Lower bounds from spin-reflection positivity for a 15-site piece of the square lattice in the attractive Hubbard model

The sites, with one orbital each, lie on a square grid:

     1   2   3   4   5
 6   7   8       9  10  11
    12  13          14  15

The 18 nearest-neighbour bonds are 1–2–3–4–5, 6–7–8, 9–10–11, 12–13, 14–15, 1–7, 2–8, 4–9, 5–10, 7–12, 8–13, 10–14 and 11–15. The Hamiltonian is H = −t Σ hᵢⱼ + U Σ nᵢ↑nᵢ↓, where hᵢⱼ = Σσ (c†ᵢσ cⱼσ + h.c.) hops along a bond. Here t = 1 and U = −6, so energies are in units of t.

E(N) is the lowest energy of this finite lattice model with N electrons. We certify E(6) and its even neighbours.

Bounds are rounded outwards (lower ones down, upper ones up), unless marked ≈. Differences and percentages come from the printed numbers, and errors marked < are rounded up.

Every multiplet of 6 electrons has a state with three of each spin. Its amplitudes form a 455×455 matrix W, indexed by the up and down occupations a and b. H acts as L(W) = TW + WT + D∘W, where T is the one-body operator for three spinless fermions, ∘ multiplies entries and D(a, b) = −6a·b. So D is minus a Gram matrix.

Replacing a Hermitian W by |W| can't raise that term and changes no other, so some lowest state has W₀ ⪰ 0 (Lieb). If W ≻ 0 and L(W) ⪰ eW, then E(6) tr(W₀W) = tr(W₀L(W)) ≥ e tr(W₀W). This matrix form of Barta's bound needs only 455×455 factorizations for 207,025 amplitudes. The one-electron levels are ±2.605, ±2.473, ±1.687, ±1.180, ±0.855, ±0.365 and 0 (three times). W = 1 has L(W) = 2T − 18, so the lowest three give e ≈ 2×(−6.765) − 18 = −31.530. The best determinant found gives −21.59875 and a converged Lanczos vector −22.72249. Errors below are measured from the latter, as shares of the correlation energy between the two, 1.12374.

The matrix exp(−βT) is a number-projected BCS state, and multiplying its entries by exp(−gD), a Gutzwiller factor, keeps it positive. With tr W² = 1 and δ = 10⁻⁷ added to the diagonal, the largest e and the Rayleigh quotient bracket E(6) (a dash is below −100):

β | g = 0 | g = 0.05 | g = 0.1 | g = 0.2 | g = 0.3
0.15 | [−26.8, −20.7] | [−27.8, −20.2] | [−28.6, −19.7] | [−29.8, −19.0] | [−30.6, −18.5]
0.3 | [−26.8, −21.83] | [−25.2, −21.5] | [−26.3, −21.0] | [−28.2, −19.9] | [−29.6, −19.1]
0.4 | [−42, −21.88] | [−24.1, −21.93] | [−25.2, −21.5] | [−27.3, −20.3] | [−28.9, −19.4]
0.7 | [–, −20.8] | [−38, −21.97] | [−24.1, −22.27] | [−25.4, −21.4] | [−27.5, −20.2]
1.5 | [–, −18.7] | [−56, −20.5] | [−34, −21.80] | [−26.0, −22.22] | [−26.2, −21.1]
3 | [–, −17.9] | [−68, −19.6] | [−43, −21.0] | [−32.0, −22.07] | [−29.6, −21.2]

The best lower bound here, at β = 0.7 and g = 0.1, errs by 123%, and the best upper bound, at the same point, by 40%. Lanczos vectors grown from W = 1 needn't be positive, so δ is tuned for their lower bounds.

steps | least eigenvalue of W | δ | E(6) ≥ | error | E(6) ≤ | error
4 | −0.01 | 0.03 | −24.71 | 177% | −21.968 | 67%
8 | −0.01 | 0.1 | −25.80 | 274% | −22.549 | 15%
12 | −0.01 | 0.1 | −27.54 | 429% | −22.678 | 4.0%
16 | −0.01 | 0.1 | −28.05 | 474% | −22.710 | 1.1%
24 | −6×10⁻⁴ | 0.003 | −26.41 | 328% | −22.72161 | 0.078%
32 | −3×10⁻⁴ | 0.003 | −27.00 | 381% | −22.72236 | 0.012%
48 | −10⁻⁶ | 10⁻⁵ | −23.69 | 86% | −22.72249 | <0.0009%

After 120 Lanczos steps, W's eigenvalues begin 0.600, 0.334, 0.239, 0.237 and 0.204. With δ = 10⁻¹⁰ it proves −22.72251 ≤ E(6) ≤ −22.72249, in 1.6 s. Other sectors go the same way.

N | size of W | free electrons | E(N) ≥ | E(N) ≤ | E(N) − E(N − 2)
2 | 15 | −5.210 | −7.8171 | −7.8169 | –
4 | 105 | −10.156 | −15.5610 | −15.5609 | [−7.7441, −7.7438]
6 | 455 | −13.530 | −22.7226 | −22.7224 | [−7.1617, −7.1614]
8 | 1365 | −15.890 | −29.6152 | −29.6151 | [−6.8928, −6.8925]

So at N = 6 the next pair costs 0.2686 to 0.2692 more than the last, against 1.014 for free electrons.